LiH³⁺ at a bond length of 1, lowest π state: bounding the mean square of z from both sides by a moment bootstrap

An electron moves around two fixed nuclei on the z axis: A, of charge 3, at z = −0.5, and B, of charge 1, at z = 0.5. Its distances are a from A and b from B. E is the lowest level with angular momentum 1 about the z axis. In atomic units, without the constant Coulomb energy between A and B,
  H = −∇²/2 + V, with V = −3/a − 1/b.
Take it as known from a trial state that E ≤ −1.78641. The trial state's other means are not bounds, however. The task is to bound the mean square of z in the exact state, without a basis set.

Use the prolate spheroidal coordinates λ = a + b and μ = a − b, and let p = λ² − μ², so that λ ≥ 1, −1 ≤ μ ≤ 1 and V = 4μ/p − 8λ/p. The lowest state is unique and has no nodes beyond those that its symmetry forces, so it is χ times a function of λ and μ, where χ = x + iy. As ∇²χ = 0, ∇²(χf) = χΔf, where Δf = ∇²f + 2∇χ·∇f/χ. Then
  |∇λ|² = 4(λ² − 1)/p, |∇μ|² = 4(1 − μ²)/p, ∇λ·∇μ = 0, Δλ = 16λ/p, Δμ = −16μ/p.
The quantity to bound is the mean of O = λ²μ²/4. In the trial state, which comes from a large variational calculation, this mean is about 0.60 (computed).

Let ψ be the lowest state, ⟨X⟩ the mean of X with weight |ψ|², and g = ∇ ln(ψ/χ). For any function f, ⟨f(H − E)⟩ = 0, which after integrating by parts reads
  ⟨f|g|²/2 + f(V − E) − Δf/4⟩ = 0.
For any vector field Y, integrating by parts gives
  ⟨Y·g + div Y/2⟩ = 0,
where div includes the weight |χ|², so that div(h∇v) = ∇h·∇v + hΔv. Here Y and ∇f must stay bounded near the charges, have no jumps, and grow at most like a power, so that no boundary term is left. The bootstrap keeps a few of these identities, forgets that they come from a wave function, and allows any probability distribution of the configuration and of g that satisfies them. The bound is the most extreme mean of any allowed distribution. An identity that this distribution already satisfies can't improve it alone. One that it violates may not either, if other distributions tie with it. To prove a bound, add the identities with multipliers, so that f and Y become sums. Completing the square in g gives
  ⟨f(V − E) − Δf/4 + div Y/2 − |Y|²/(2f)⟩ ≤ 0, provided that f ≥ 0.
As f ≥ 0, this stays true with E raised to −1.78641. Call the function in these brackets U. Then if O + U ≥ C everywhere, ⟨O⟩ ≥ C, and if O − U ≤ C everywhere, ⟨O⟩ ≤ C. “Proved” means that this was verified rigorously for all configurations by Bernstein subdivision. Proved bounds are rounded outwards. Limits are for ε → 0⁺, and a vanishing probability can still add to a mean that is large there. The distributions are rounded, so they meet even the kept identities only to within about 3% of their terms.

Each round scans a list of 26 simple identities for single additions, taking each f with its matching Y. It also looks for groups, by adding all the identities up to some degree and, if they gain, dropping the least useful in turn. It sets aside additions that gain too little, are numerically doubtful, or would bring more than 6 new identities or 14 in all. Of the rest it keeps the one with the largest estimate of ln(old gap/new gap)/(n + 1), even if another has a better bound. Here n is the number of identities added, and the gap is to the trial state's mean of O. Any other additions shown are picked afterwards, and only if their bounds are worse and don't nearly tie. The tests on the distributions also come afterwards, and play no part in the choice.

First the lower bound. Start with (1) and (2):
  (1) f = 1: ⟨|g|²⟩/2 + 4⟨μ/p⟩ − 8⟨λ/p⟩ − E = 0.
  (2) Y = ∇λ: ⟨∇λ·g⟩ + 8⟨λ/p⟩ = 0.
These alone give nothing beyond the range of O itself (computed).

Round 1. Some of the candidate identities:
  (3) Y = ∇μ: ⟨∇μ·g⟩ − 8⟨μ/p⟩ = 0.
  (4) Y = μ∇μ: ⟨μ∇μ·g⟩ + 2⟨1/p⟩ − 10⟨μ²/p⟩ = 0.
  (5) f = λ: ⟨λ|g|²⟩/2 − 4⟨λ/p⟩ − 8⟨λ²/p⟩ + 4⟨λμ/p⟩ − E⟨λ⟩ = 0.
  (6) f = μ²: ⟨μ²|g|²⟩/2 − 2⟨1/p⟩ + 10⟨μ²/p⟩ − 8⟨λμ²/p⟩ + 4⟨μ³/p⟩ − E⟨μ²⟩ = 0.
  (7) Y = μ²∇μ: ⟨μ²∇μ·g⟩ + 4⟨μ/p⟩ − 12⟨μ³/p⟩ = 0.
  (8) f = μ: ⟨μ|g|²⟩/2 + 4⟨μ/p⟩ − 8⟨λμ/p⟩ + 4⟨μ²/p⟩ − E⟨μ⟩ = 0.
  (9) Y = μ∇λ: ⟨μ∇λ·g⟩ + 8⟨λμ/p⟩ = 0.
  (10) f = λ²: ⟨λ²|g|²⟩/2 + 2⟨1/p⟩ − 10⟨λ²/p⟩ − 8⟨λ³/p⟩ + 4⟨λ²μ/p⟩ − E⟨λ²⟩ = 0.
  (11) Y = μ²∇λ: ⟨μ²∇λ·g⟩ + 8⟨λμ²/p⟩ = 0.
Adding identities to those kept so far would give (computed):
  (8) and (9): ⟨O⟩ ≥ 0.02
  (3): no gain (meaning under about 1% of what is left to gain)
  (3), (4), (5), (6), (7) and (10): ⟨O⟩ ≥ 0.34
  (6) and (11): ⟨O⟩ ≥ 0.05
Keep (3), (4), (5), (6), (7) and (10). Leaving one of them out would give, for example (computed):
  (3), (4), (5), (6) and (7) alone: ⟨O⟩ ≥ 0.19
  (3), (4), (5), (6) and (10) alone: ⟨O⟩ ≥ 0.15
With f = 15.83 − 0.52λ + 0.05λ² − 1.6μ² and Y = 13.14∇λ + (7.6 − 2.4μ − μ²)∇μ, ⟨O⟩ ≥ 0.33 is proved.
The allowed distribution with the smallest ⟨O⟩ is about this one (computed), which no wave function has:
  probability 0.404 at λ = 1.89, μ = −0.21 (0.84 from A), with g = −0.879∇λ − 0.539∇μ
  probability 0.4 at λ = 4.43, μ = 0.02 (2.2 from B), with g = −0.906∇λ − 0.521∇μ
  probability 0.12 at λ = 2.5, μ = −1 (on the axis, 0.75 from A), with g = −0.992∇λ − 0.68∇μ
  probability 0.076 at λ = 2.8, μ = 1 (on the axis, 0.90 from B), with g = −0.998∇λ − 0.319∇μ

Round 2. Some of the candidate identities, tested on this distribution with E = −1.78641:
  (12) Y = λ∇μ: ⟨λ∇μ·g⟩ − 8⟨λμ/p⟩ = 0.
    Here the left side is −0.634 + 0.557 ≈ −0.077.
  (13) Y = λ²∇λ: ⟨λ²∇λ·g⟩ + 12⟨λ³/p⟩ − 4⟨λ/p⟩ = 0.
    Here the left side is −36.1 + 37.8 − 1.6 ≈ 0.1.
  (8) as above.
    Here the left side is −0.181 − 0.142 + 0.557 + 0.156 − 0.216 ≈ 0.174.
  (9) as above.
    Here the left side is 0.363 − 0.557 ≈ −0.194.
  (14) Y = λ²∇μ: ⟨λ²∇μ·g⟩ − 8⟨λ²μ/p⟩ = 0.
    Here the left side is −1.68 + 1.07 ≈ −0.61.
  (15) f = λμ²: ⟨λμ²|g|²⟩/2 − 2⟨λ/p⟩ + 6⟨λμ²/p⟩ − 8⟨λ²μ²/p⟩ + 4⟨λμ³/p⟩ − E⟨λμ²⟩ = 0.
    Here the left side is 1.06 − 0.79 + 0.59 − 1.99 − 0.11 + 0.98 ≈ −0.26.
Adding identities to those kept so far would give (computed):
  (12): ⟨O⟩ ≥ 0.354
  (13): ⟨O⟩ ≥ 0.353
  (8) and (9): ⟨O⟩ ≥ 0.363
  (14) and (15): ⟨O⟩ ≥ 0.465
Keep (14) and (15). Leaving one of them out would give, for example (computed):
  (14) alone: ⟨O⟩ ≥ 0.361
  (15) alone: ⟨O⟩ ≥ 0.395
With f = 15.515 − 0.36λ + 0.03λ² − 0.16μ² − 0.44λμ² and Y = 13.22∇λ + (7.86 − 1.7μ − 0.07λ² − 0.6μ²)∇μ, ⟨O⟩ ≥ 0.46 is proved.
The allowed distribution with the smallest ⟨O⟩ is about this one (computed), which no wave function has:
  probability 0.538 at λ = 2.15, μ = −0.21 (0.97 from A), with g = −0.891∇λ − 0.53∇μ
  probability 0.29 at λ = 4.71, μ = −0.17 (2.3 from A), with g = −0.917∇λ − 0.456∇μ
  probability 0.093 at λ = 3.66, μ = −1 (on the axis, 1.3 from A), with g = −1.03∇λ − 0.625∇μ
  probability 0.044 at λ = 2.5, μ = 1 (on the axis, 0.75 from B), with g = −0.976∇λ − 0.378∇μ
  probability 0.032 at λ = 1.84, μ = 0.57 (0.64 from B), with g = −0.903∇λ − 0.441∇μ
  probability 0.003 at λ = 1.1, μ = −1 (on the axis, 0.050 from A), with g = −0.911∇λ − 0.612∇μ

Round 3. Some of the candidate identities, tested on this distribution with E = −1.78641:
  (11) as above.
    Here the left side is −0.691 + 0.666 ≈ −0.025.
  (16) Y = λμ∇μ: ⟨λμ∇μ·g⟩ + 2⟨λ/p⟩ − 10⟨λμ²/p⟩ = 0.
    Here the left side is 0.113 + 0.795 − 0.833 ≈ 0.075.
  (9) as above.
    Here the left side is 0.662 − 0.598 ≈ 0.064.
  (8) as above.
    Here the left side is −0.329 − 0.137 + 0.598 + 0.157 − 0.350 ≈ −0.061.
Adding identities to those kept so far would give (computed):
  (11) and (16): ⟨O⟩ ≥ 0.509
  (16): ⟨O⟩ ≥ 0.483
  (11): ⟨O⟩ ≥ 0.471
  (9): ⟨O⟩ ≥ 0.470
  (8) and (9): ⟨O⟩ ≥ 0.470
Keep (11) and (16). With f = 12.273 − 0.2λ + 0.02λ² + 0.42μ² − 0.7λμ² and Y = (10.83 − μ²)∇λ + (6.3 − 3.4μ − 0.06λ² + 0.9λμ − 0.64μ²)∇μ, ⟨O⟩ ≥ 0.504 is proved.
One more round was tried, but did not end in a better proved bound.

Now the upper bound. Start with (1) and (2).
No bound is found with these alone, so the search first adds (10) and (13).
With f = 0.3λ² − 0.2 and Y = (0.3 + 0.2λ²)∇λ, ⟨O⟩ ≤ 4.8 is proved.

Round 1. Adding identities to those kept so far would give (computed):
  (12): ⟨O⟩ ≤ 3.8
  (4): ⟨O⟩ ≤ 3.5
  (16): ⟨O⟩ ≤ 2.7
  (3): ⟨O⟩ ≤ 4.5
  (8) and (9): no gain
Keep (16). With f = 0.2 + 0.31λ² and Y = (0.8 + 0.2λ²)∇λ − 1.2λμ∇μ, ⟨O⟩ ≤ 2.7 is proved.
The allowed distribution with the largest ⟨O⟩ is about this one (computed), which no wave function has:
  probability 0.64 at λ = 1.96, μ = −0.32 (0.82 from A), with g = −1.13∇λ − 0.541∇μ
  probability 0.36 at λ = 5.4, μ = −1 (on the axis, 2.2 from A), with g = −0.718∇λ − 0.701∇μ

Round 2. Some of the candidate identities, tested on this distribution with E = −1.78641:
  (3) as above.
    Here the left side is −0.332 + 0.540 ≈ 0.208.
  (9) as above.
    Here the left side is 1.74 − 1.41 ≈ 0.33.
  (5) as above.
    Here the left side is 4.62 − 1.62 − 8.24 − 0.71 + 5.71 ≈ −0.24.
  (17) Y = λ∇λ: ⟨λ∇λ·g⟩ + 10⟨λ²/p⟩ − 2⟨1/p⟩ = 0.
    Here the left side is −9.9 + 10.3 − 0.4 ≈ 0.0.
  (12) as above.
    Here the left side is −0.65 + 1.41 ≈ 0.76.
Adding identities to those kept so far would give (computed):
  (3): ⟨O⟩ ≤ 2.16
  (9): ⟨O⟩ ≤ 2.45
  (5) and (17): ⟨O⟩ ≤ 2.36
  (12): ⟨O⟩ ≤ 2.04
Keep (12). With f = 3.6 + 0.33λ² and Y = (4 + 0.23λ²)∇λ + (1.2λ − 0.9λμ)∇μ, ⟨O⟩ ≤ 2.07 is proved.
The allowed distribution with the largest ⟨O⟩ is about this one (computed), which no wave function has:
  probability 0.69 at λ = 2.16, μ = −0.33 (0.92 from A), with g = −0.987∇λ − 0.629∇μ
  probability 0.17 at λ = 4.1, μ = 1 (on the axis, 1.6 from B), with g = −0.86∇λ − 0.13∇μ
  probability 0.14 at λ = 6.1, μ = −1 (on the axis, 2.6 from A), with g = −0.791∇λ − 0.807∇μ
  probability 0.0032ε at λ = 1, μ = ε − 1 (at A), with g = −1.08∇λ − 0.534∇μ

Round 3. Some of the candidate identities, tested on this distribution with E = −1.78641:
  (3) as above.
    Here the left side is −0.339 + 0.357 ≈ 0.018.
  (4) as above.
    Here the left side is 0.112 + 0.335 − 0.327 ≈ 0.120.
  (5) as above.
    Here the left side is 4.67 − 1.59 − 8.26 − 0.36 + 5.43 ≈ −0.11.
  (11) as above.
    Here the left side is −1.27 + 0.84 ≈ −0.43.
  (7) as above.
    Here the left side is −0.037 − 0.179 + 0.002 ≈ −0.214.
  (8) as above.
    Here the left side is −0.316 − 0.179 + 0.712 + 0.131 − 0.353 ≈ −0.005.
  (9) as above.
    Here the left side is 0.581 − 0.712 ≈ −0.131.
Adding identities to those kept so far would give (computed):
  (3), (4), (5), (7) and (11): ⟨O⟩ ≤ 1.03
  (8) and (9): ⟨O⟩ ≤ 1.93
  (3): ⟨O⟩ ≤ 1.98
  (9): no gain
Keep (3), (4), (5), (7) and (11). Leaving one of them out would give, for example (computed):
  (3), (4), (5) and (11) alone: ⟨O⟩ ≤ 1.31
  (3), (4), (5) and (7) alone: ⟨O⟩ ≤ 1.76
With f = 53.69 − 2λ + 0.496λ² and Y = (46.27 + 0.26λ² − 4μ²)∇λ + (28 − 0.3λ − 12μ + 1.53λμ − 1.6μ²)∇μ, ⟨O⟩ ≤ 1.04 is proved.
The allowed distribution with the largest ⟨O⟩ is about this one (computed), which no wave function has:
  probability 0.549 at λ = 3.34, μ = −0.03 (1.7 from A), with g = −0.936∇λ − 0.518∇μ
  probability 0.26 at λ = 1.75, μ = −0.26 (0.75 from A), with g = −0.905∇λ − 0.576∇μ
  probability 0.11 at λ = 5.9, μ = −1 (on the axis, 2.5 from A), with g = −0.868∇λ − 0.467∇μ
  probability 0.057 at λ = 2, μ = −1 (on the axis, 0.50 from A), with g = −0.838∇λ − 0.672∇μ
  probability 0.024 at λ = 1.8, μ = 1 (on the axis, 0.40 from B), with g = −0.834∇λ − 0.321∇μ

Round 4. Some of the candidate identities, tested on this distribution with E = −1.78641:
  (18) Y = λμ²∇λ: ⟨λμ²∇λ·g⟩ + 10⟨λ²μ²/p⟩ − 2⟨μ²/p⟩ = 0.
    Here the left side is −2.86 + 2.42 − 0.08 ≈ −0.52.
  (8) as above.
    Here the left side is −0.330 − 0.142 + 0.659 + 0.156 − 0.406 ≈ −0.063.
  (9) as above.
    Here the left side is 0.718 − 0.659 ≈ 0.059.
Adding identities to those kept so far would give (computed):
  (18): ⟨O⟩ ≤ 0.75
  (8) and (9): ⟨O⟩ ≤ 0.99
  (9): ⟨O⟩ ≤ 1.01
Keep (18). With f = 23.06 − 1.04λ + 0.311λ² and Y = (19.37 + 0.21λ² + 0.8μ² − 0.83λμ²)∇λ + (11 + 0.4λ − 2.2μ − 0.97λμ − 0.8μ²)∇μ, ⟨O⟩ ≤ 0.751 is proved.

Together, 0.504 ≤ ⟨O⟩ ≤ 0.751.